Testing a 2-RDM bound against second-order perturbation theory: 8 electrons in 6 orbitals of N-methylacetamide with its N–H9 bond stretched to 1.20 Å

N-methylacetamide (C₃H₇NO, SMILES CNC(C)=O, with its heavy atoms numbered from the left), with its N–H9 bond stretched from 1.01 to 1.20 Å. Its heavy atoms lie in the xy plane. Bond lengths in Å: C3–O 1.21. We keep 8 electrons in 6 localized RHF/6-31G orbitals, and freeze the other 32. Filled in the mean field: 1 = σ(N–H9), 2 = πz(C3–O), 3 = p(O), 4 = pz(N). Empty: 5 = πz*(C3–O), 6 = σ*(N–H9).

H = Σ h_pq E_pq + ½ Σ (pq|rs)(E_pq E_rs − δ_qr E_ps), where E_pq = a_p†a_q + b_p†b_q, and a and b annihilate up and down electrons. Our bounds are for this finite model, defined by these rounded integrals, with h_pq = h_qp, (pq|rs) = (qp|rs) = (rs|pq) and all others zero. Repulsion integrals under 2 were replaced by their mean field. All energies are in millihartree.
h11 = −3217, h22 = −3204, h33 = −3249, h44 = −3057, h55 = −2702, h66 = −2394, h13 = −40, h16 = −432, h24 = −14, h25 = 207, h36 = 35, h45 = 59
(11|11) = 690, (11|22) = 207, (11|33) = 193, (11|44) = 508, (11|55) = 298, (11|66) = 635, (22|22) = 606, (22|33) = 596, (22|44) = 267, (22|55) = 485, (22|66) = 200, (33|33) = 735, (33|44) = 246, (33|55) = 444, (33|66) = 189, (44|44) = 601, (44|55) = 373, (44|66) = 470, (55|55) = 532, (55|66) = 281, (66|66) = 644
(14|14) = 42, (15|15) = 8, (16|16) = 174, (23|23) = 29, (24|24) = 10, (25|25) = 133, (35|35) = 11, (36|36) = 2, (45|45) = 66, (46|46) = 21, (56|56) = 5
(11|13) = −6, (11|16) = 58, (11|24) = −6, (11|25) = 44, (11|36) = 15, (11|45) = −95, (22|13) = 7, (22|16) = 32, (22|24) = −13, (22|25) = −110, (22|36) = −19, (22|45) = 67, (33|13) = 7, (33|16) = 30, (33|24) = −24, (33|25) = −147, (33|36) = −27, (33|45) = 57, (44|13) = 4, (44|16) = 137, (44|25) = 54, (44|36) = 4, (44|45) = −100, (55|13) = 8, (55|16) = 61, (55|24) = 17, (55|25) = 25, (55|36) = −9, (55|45) = 51, (66|13) = −7, (66|16) = 9, (66|24) = −5, (66|25) = 39, (66|36) = 16, (66|45) = −86
(12|14) = −4, (12|15) = 2, (12|46) = −2, (13|16) = 7, (13|45) = 2, (14|15) = −17, (14|26) = −2, (14|34) = 3, (14|46) = 25, (14|56) = −12, (15|46) = −11, (15|56) = 6, (16|24) = −3, (16|25) = 10, (16|36) = −6, (16|45) = −40, (23|34) = −3, (23|35) = −15, (24|25) = 32, (24|36) = 2, (24|45) = 12, (25|36) = 9, (26|46) = −2, (34|35) = 2, (34|46) = 2, (36|45) = −4, (46|56) = −9

To see why a bound on the energy E of the lowest singlet is loose, we weaken the correlation. Let F = Σ ε_p n_p, where ε is the diagonal of the Fock matrix, and replace H by F + λ(H − F). Does the bound get the energy right to second order in λ, and which conditions make it do so? The variational 2-RDM (two-electron reduced density matrix) lower bound, or bootstrap, is a semidefinite program. Its unknowns are the one- and two-body moments (expectation values), and it minimizes ⟨H⟩ under conditions that the true state meets. The moments that it finds, the minimizer, need not be those of any state. They can be taken real, and averaged over spin rotations and the changes of orbitals' signs that leave H unchanged. We start with the sum rules ⟨N⟩ = 8, ⟨E_pq N⟩ = 8⟨E_pq⟩ and ⟨S²⟩ = 0, and with ⟨O†O⟩ ≥ 0 for every O that removes two electrons (the P condition), adds two (Q) or moves one (G). At each step we try further conditions, shortlist them by their results, and from that list keep the cheapest that gains at least three quarters as much as the best, as λ → 0 when we aim at weak coupling and otherwise at λ = 1. But if we aim at weak coupling and some get the second order right, we keep the cheapest of those.

For orbital 1, say, α1 = a1†a1, β1 = b1†b1, α1′ = 1 − α1, n1 = E11, m1 = 2 − n1, S1 is its spin, and z1, s1 and d1 project on zero, single and double occupation. A configuration lists the number of electrons in each orbital. The upper bound comes from a trial state, here the lowest singlet eigenvector, at −14962.286. Its main configurations, with their weights rounded down, are 222200 96.0%, 202220 1.7%, 022202 1.3%, 222020 0.24%, 122111 0.22%, 212210 0.18%. Numbers are computed in floating point unless they are called proved. Proved bounds are rounded outwards. Unproved energies and gains can be off by 1 in their last digit, as we round them so that they add up. Working uses the printed numbers, an expectation value given without working uses the unrounded moments, and a 0 may be a small number rounded.

The ε_p = h_pp + Σ_i [2(pp|ii) − (pi|pi)], summed over filled i, are −753, −497, −473, −466, 280 and 397. The mean-field determinant has ⟨H⟩ = −14916.
Second-order perturbation theory lowers the energy by λ² times the sum over excitations of a squared matrix element divided by the rise in F. That is 174²/2300 ≈ 13.16 for 11→66, 133²/1554 ≈ 11.38 for 22→55, 66²/1492 ≈ 2.92 for 44→55, 4(11² − (−11)·(−40) + 40²)/1896 ≈ 2.70 for 14→56, 21²/1726 ≈ 0.26 for 44→66, 4·10²/1927 ≈ 0.21 for 12→56, 4·9²/1647 ≈ 0.20 for 23→56, 11²/1506 ≈ 0.08 for 33→55 and 0.12 for the rest, which add up to 31.03.

At λ = 1, ½ and ¼, the lowest singlet's energy less the determinant's, divided by λ², is −46.286, −36.881 and −33.650. The gaps that P, Q and G leave, divided by λ², are 1.640, 0.693 and 0.614. Their limit as λ → 0 comes from another semidefinite program, for the first- and second-order changes in the moments, and is 0.614. It isn't zero, so P, Q and G get even the second-order energy wrong.

Step 1. We aim at weak coupling, and look at λ = ¼, with the lowest eigenvector there as the trial state. We show a few of the moments, rounded, in units of 10⁻⁶. We mostly pick ones that differ a lot from the trial state's, or that a test below depends on.
moment | meaning | trial state | minimizer
z4 | pz(N) empty | 140 | 172
m1m4 | holes in σ(N–H9) times holes in pz(N) | 100 | 204
n5n6 | electrons in πz*(C3–O) times electrons in σ*(N–H9) | 118 | 304
S1·S4 | spin correlation of σ(N–H9) and pz(N) | −28 | −42
S1·S5 | spin correlation of σ(N–H9) and πz*(C3–O) | 20 | 49
E54² | a pair from pz(N) to πz*(C3–O) | −22737 | −24537
E61² | a pair from σ(N–H9) to σ*(N–H9) | −41495 | −41953
Against the trial state, the minimizer changes the terms of H that move no electrons by +0.040. Among the others, it saves most on moving a pair from pz(N) to πz*(C3–O) (−0.030), then a pair from σ(N–H9) to σ*(N–H9) (−0.020), then a pair from pz(N) to σ*(N–H9) (−0.014).
With K = n5 + n6 electrons excited, ⟨K(K − 1)⟩/⟨K⟩ would be 1 for double excitations alone. It is 1.00 in the trial state and 1.17 in the minimizer, whose excitations come in larger bunches.

To leading order, a double excitation's probability is the square of its amplitude, the moment that moves two electrons from given filled to given empty spin orbitals. So the sum of those squares, divided by half the number of excited electrons, should be at most 1 to that order. It is 0.998 in the trial state and 1.023 in the minimizer, which gets more amplitude than it pays for in excited electrons.

To find the numbered tests, we scan thousands of simple inequalities at the minimizer, and pick a few that it breaks, favouring short ones with a large estimated gain.

Erdahl's T2 condition is ⟨O†O + OO†⟩ ≥ 0 for any sum O of products of a creator followed by two annihilators. The three-body terms cancel.
(1) This tests the amplitude for moving a pair from σ(N–H9) to pz(N) with the T2 operators u = b4†a4a5, v = b4†a1a6 and w = b1†a4a6, writing (u,v) for ⟨u†v + vu†⟩.
(u,u) = ⟨α4β4′α5 + α4′β4α5′⟩ = ⟨½ m4 − z4 + ⅔ S4·S5⟩ = ½(406) − 172 + ⅔(−52) ≈ −3.7, which is already impossible
(v,v) = ⟨α1β4′α6 + α1′β4α6′⟩ = ⟨½ m1 − ¼ m1m4 − ¼ m1n6 + ¼ m4n6 + ⅓ S1·S4 + ⅓ S1·S6 + ⅓ S4·S6⟩ = ½(981) − ¼(204) − ¼(1876) + ¼(264) + ⅓(−42) + ⅓(−64) + ⅓(43) = 15.5
(w,w) = ⟨β1′α4α6 + β1α4′α6′⟩ = ⟨½ m4 − ¼ m1m4 + ¼ m1n6 − ¼ m4n6 + ⅓ S1·S4 + ⅓ S1·S6 + ⅓ S4·S6⟩ = ½(406) − ¼(204) + ¼(1876) − ¼(264) + ⅓(−42) + ⅓(−64) + ⅓(43) = 534
(u,v) = ⟨a1†a6†a5a4⟩ = ⟨⅙ E14E65 − ⅙ E64E15⟩ = ⅙(16) − ⅙(16) = 0
(u,w) = ⟨−a6†b4†b1a5⟩ = ⟨−⅓ E41E65 − ⅙ E61E45⟩ = −⅓(544) − ⅙(−611) = −79.5
(v,w) = ⟨−a4†b4†b1a1⟩ = ⟨−½ E41²⟩ = −½(233) = −116.5
For O = 4u + 3v + w, (O,O) = 16(−3.7) + 9(15.5) + 534 + 24(0) + 8(−79.5) + 6(−116.5) ≈ −721, which is impossible. The trial state gives 32.

(2) The spin of pz(N) can't pair fully with σ(N–H9) and πz*(C3–O) at once. They have spin j ≤ 1, and its product with a spin ½ is at least −(j + 1)/2. So S4·(S1 + S5) ≥ −s4.
⟨s4 + S1·S4 + S4·S5⟩ = 61 + (−42) + (−52) = −33, which is impossible. The trial state gives 5.9.

T1 is like T2, but for products of three annihilators. T2′ extends T2 by letting each of its two squares add its own single annihilators, on any of the same orbitals, to O. Braces limit O to some orbitals. Three sets in braces give the orbitals for each of O's three factors. Doublet or quartet limits O to that spin. We can ask that a few orbitals have a positive reduced density matrix, with only the electron numbers and spins that the other orbitals can complete. Its higher moments are new unknowns, shared with any other condition on those orbitals.
A condition's cost is its number of Lagrange multipliers: one for an equation or inequality, and r(r + 1)/2 for each spin block with r rows, which makes 2034 for P, Q and G.
Several candidates are chosen in advance, with each factor on all the filled or all the empty orbitals. They include two blocks of T2′ that we already expect, together, to get the second order right. To search for good orbitals for another condition, we estimate the gains of many choices at the λ that we look at, solve with up to three of the most promising, and list the best at that λ. Other candidates may just take the orbitals of a numbered test. In all we solve with 17 conditions, and list 12.
condition | cost | gap/λ² at 1 | at ½ | at ¼ | as λ → 0
(1) alone | 1 | 1.539 | 0.410 | 0.286 | 0.247
density matrix of {1,4,5} | 91 | 1.310 | 0.421 | 0.334 | 0.309
T1 on {1,2,3,4}{5,6}{5,6} | 146 | 1.639 | 0.693 | 0.610 | 0.600
T2 on {1,2,3,4}†{5,6}{5,6} | 146 | 1.640 | 0.693 | 0.614 | 0.614
T2 on {1,4}†{1,4}{5,6} | 172 | 1.339 | 0.343 | 0.205 | 0.153
quartet T1 | 210 | 1.640 | 0.693 | 0.614 | 0.614
T2′ on {1,4}†{1,4}{5,6} | 336 | 1.322 | 0.310 | 0.177 | 0.134
T2′ on {1,2,3,4}†{5,6}{5,6} | 416 | 1.416 | 0.356 | 0.164 | 0.050
T1 on {1,2,3,4}{1,2,3,4}{5,6} | 606 | 1.597 | 0.683 | 0.582 | 0.564
T1 on {1,2,4,5,6} | 875 | 0.930 | 0.260 | 0.192 | 0.209
T2′ on {5,6}†{1,2,3,4}{1,2,3,4} | 1068 | 1.559 | 0.445 | 0.202 | 0.034
T2′ on {1,2,3,4}†{5,6}{5,6} plus T2′ on {5,6}†{1,2,3,4}{1,2,3,4} | 1484 | 1.412 | 0.355 | 0.150 | 0.000
The cheapest that gets the second order right, to these digits, is T2′ on {1,2,3,4}†{5,6}{5,6} plus T2′ on {5,6}†{1,2,3,4}{1,2,3,4}. We keep T2′ on {1,2,3,4}†{5,6}{5,6} plus T2′ on {5,6}†{1,2,3,4}{1,2,3,4}.

Step 2. We aim at full strength, and look at λ = 1. The unit is now 10⁻⁴.
moment | meaning | trial state | minimizer
z4 | pz(N) empty | 28 | 42
m2n6 | holes in πz(C3–O) times electrons in σ*(N–H9) | 17 | 225
n5n6 | electrons in πz*(C3–O) times electrons in σ*(N–H9) | 45 | 321
S4·S6 | spin correlation of pz(N) and σ*(N–H9) | 6 | 15
E54² | a pair from pz(N) to πz*(C3–O) | −991 | −1130
Against the trial state, the minimizer changes the terms of H that move no electrons by +2.51. Among the others, it saves most on moving a pair from pz(N) to πz*(C3–O) (−0.92), then an electron from pz(N) to πz*(C3–O) (−0.76), then two electrons from σ(N–H9) and pz(N) to πz*(C3–O) and σ*(N–H9) (−0.73).
⟨K(K − 1)⟩/⟨K⟩ is 1.62, against 1.01 in the trial state.

(3) W = 3 S4·S5 − 5 S4·S6 vanishes unless pz(N) has an unpaired electron. If only orbital 5 has one too, W ≥ −9/4, and if only 6 has, W ≥ −5/4. If both have, W is −½ in the quartet and −3 or 4 in the doublets. So W ≥ −3 s4.
⟨3 s4 + 3 S4·S5 − 5 S4·S6⟩ = 3(31) + 3(−24) − 5(15) = −54, which is impossible. The trial state gives 10.8. Mixing in 54/64.8 ≈ 83% of the trial state would repair it, so alone it can close at most that much of the gap.

(4) The spin of σ*(N–H9) can couple to pz(N) only while that holds one electron, and S4·S6 is −¾ in a singlet and ¼ in a triplet. So S4·S6 ≤ ¼ s4.
⟨¼ s4 − S4·S6⟩ = ¼(31) − 15 = −7.25, which is impossible. The trial state gives 1.3. So alone it can close at most 7.25/8.55 ≈ 85% of the gap.

We solve with 10 conditions, and list 7.
condition | cost | gap/λ² at 1 | at ½ | at ¼ | as λ → 0
(3) alone | 1 | 1.318 | 0.336 | 0.144 | 0.000
(4) alone | 1 | 1.343 | 0.346 | 0.148 | 0.000
T1 on {1,2,3,4}{5,6}{5,6} | 146 | 1.412 | 0.355 | 0.150 | 0.000
T2 on {5,6}†{1,2,3,4}{5,6} | 664 | 1.241 | 0.300 | 0.124 | 0.000
T1 on {1,2,4,5,6} | 875 | 0.853 | 0.184 | 0.072 | 0.000
T2 on {1,4,5,6}†{4,6}{1,4,5} | 1200 | 1.004 | 0.133 | 0.048 | 0.000
T1 on {1,2,5,6}{1,2,5,6}{3,4,5,6} | 1411 | 0.897 | 0.179 | 0.066 | 0.000
We keep T1 on {1,2,4,5,6}.

Step 3. We aim at full strength, and look at λ = 1. The unit is now 10⁻⁵.
moment | meaning | trial state | minimizer
m2n6 | holes in πz(C3–O) times electrons in σ*(N–H9) | 172 | 1665
n5n6 | electrons in πz*(C3–O) times electrons in σ*(N–H9) | 445 | 2480
S1·S5 | spin correlation of σ(N–H9) and πz*(C3–O) | 59 | 133
S3·S6 | spin correlation of p(O) and σ*(N–H9) | −32 | −180
E54² | a pair from pz(N) to πz*(C3–O) | −9915 | −10732
Against the trial state, the minimizer changes the terms of H that move no electrons by +1.50. Among the others, it saves most on moving a pair from pz(N) to πz*(C3–O) (−0.54), then two electrons from σ(N–H9) and pz(N) to πz*(C3–O) and σ*(N–H9) (−0.45), then an electron from pz(N) to πz*(C3–O) (−0.39).
⟨K(K − 1)⟩/⟨K⟩ is 1.49, against 1.01 in the trial state.

(5) The spin of πz*(C3–O) can couple to σ(N–H9) only while that holds one electron. So S1·S5 ≤ ¼ s1.
⟨¼ s1 − S1·S5⟩ = ¼(311) − 133 ≈ −55, which is impossible. The trial state gives 11.3.

(6) An odd number of electrons in σ(N–H9) and σ*(N–H9) leaves a net spin. With Y = m1 − n6 + 1 and T = S1 + 2 S3 + S6, Y + 2Tz is odd, so its square is at least 1, and averaging over rotations gives 3Y² + 4T² ≥ 3.
⟨Y²⟩ = ⟨1 + 3 m1 − n6 + 2 z1 + 2 d6 − 2 m1n6⟩ = 100000 + 3(3046) − 3411 + 2(1367) + 2(1473) − 2(5892) = 99623
⟨T²⟩ = ⟨¾ s1 + 3 s3 + ¾ s6 + 4 S1·S3 + 2 S1·S6 + 4 S3·S6⟩ = ¾(311) + 3(296) + ¾(465) + 4(−59) + 2(−147) + 4(−180) = 220
⟨3Y² + 4T² − 3⟩ = 3(99623) + 4(220) − 300000 = −251, which is impossible. The trial state gives 387. So alone it can close at most 251/638 ≈ 39% of the gap.

We solve with 9 conditions, and list 5.
condition | cost | gap/λ² at 1 | at ½ | at ¼ | as λ → 0
(6) alone | 1 | 0.849 | 0.184 | 0.072 | 0.000
density matrix of {1,5} | 15 | 0.831 | 0.184 | 0.072 | 0.000
T2 on {5,6}†{1,2,3,4}{5,6} | 664 | 0.815 | 0.170 | 0.068 | 0.000
quartet T2 on {1,3,4,5,6} | 1275 | 0.414 | 0.062 | 0.015 | 0.000
T2 on {1,4,5,6} | 2380 | 0.666 | 0.104 | 0.037 | 0.000
We keep quartet T2 on {1,3,4,5,6}.

Step 4. We aim at full strength, and look at λ = 1. The unit is now 10⁻⁴.
moment | meaning | trial state | minimizer
m1m2 | holes in σ(N–H9) times holes in πz(C3–O) | 14 | 54
m2n6 | holes in πz(C3–O) times electrons in σ*(N–H9) | 17 | 65
n5n6 | electrons in πz*(C3–O) times electrons in σ*(N–H9) | 45 | 102
E54 | an electron from pz(N) to πz*(C3–O) | 129 | 142
E61E54 | electrons from σ(N–H9) to σ*(N–H9) and from pz(N) to πz*(C3–O) | 845 | 872
Against the trial state, the minimizer changes the terms of H that move no electrons by +0.91. Among the others, it saves most on moving two electrons from σ(N–H9) and pz(N) to πz*(C3–O) and σ*(N–H9) (−0.28), then an electron from pz(N) to πz*(C3–O) (−0.19), then a pair from σ(N–H9) to σ*(N–H9) (−0.14).

We solve with 7 conditions, and list 5.
condition | cost | gap/λ² at 1 | at ½ | at ¼ | as λ → 0
T1 on {1,2,3,4}{5,6}{5,6} | 146 | 0.414 | 0.062 | 0.015 | 0.000
density matrix of {1,4,5,6} | 507 | 0.274 | 0.039 | 0.010 | 0.000
T2 on {5,6}†{1,2,3,4}{5,6} | 664 | 0.414 | 0.062 | 0.015 | 0.000
density matrices of {1,2,4,5} and {1,4,5,6} | 1014 | 0.203 | 0.033 | 0.007 | 0.000
T2′ on {1,2,3,4,5}†{2,4,5}{1,2,4,5} | 4120 | 0.376 | 0.059 | 0.015 | 0.000
We keep the density matrices of {1,2,4,5} and {1,4,5,6}.

At λ = 1 the gap is now 0.203, and the error in the second-order energy has gone from 0.614 to 0.000. Leaving out each addition in turn would lose 0.000, 0.000, 0.012 and 0.211 at λ = 1. For comparison, P, Q and G would leave 0.683 with all of T1 at a cost of 2695, or 0.017 with all of T2′ at a cost of 30201.

For the conditions that we kept, the Lagrange multipliers write H as a constant plus terms with nonnegative expectation values (a sum-of-squares certificate, too long to print). Rounding them and the trial state, checking in exact arithmetic and rounding the result outwards proves −14962.489 ≤ E ≤ −14962.285.
Evaluating the certificate in the trial state shows where the remaining gap is, rounded so as to add up: 0.006 in P, 0.011 in Q, 0.113 in G, 0.013 in quartet T2 on {1,3,4,5,6} and 0.060 in the density matrices of {1,2,4,5} and {1,4,5,6}. The other conditions have under 0.001 each.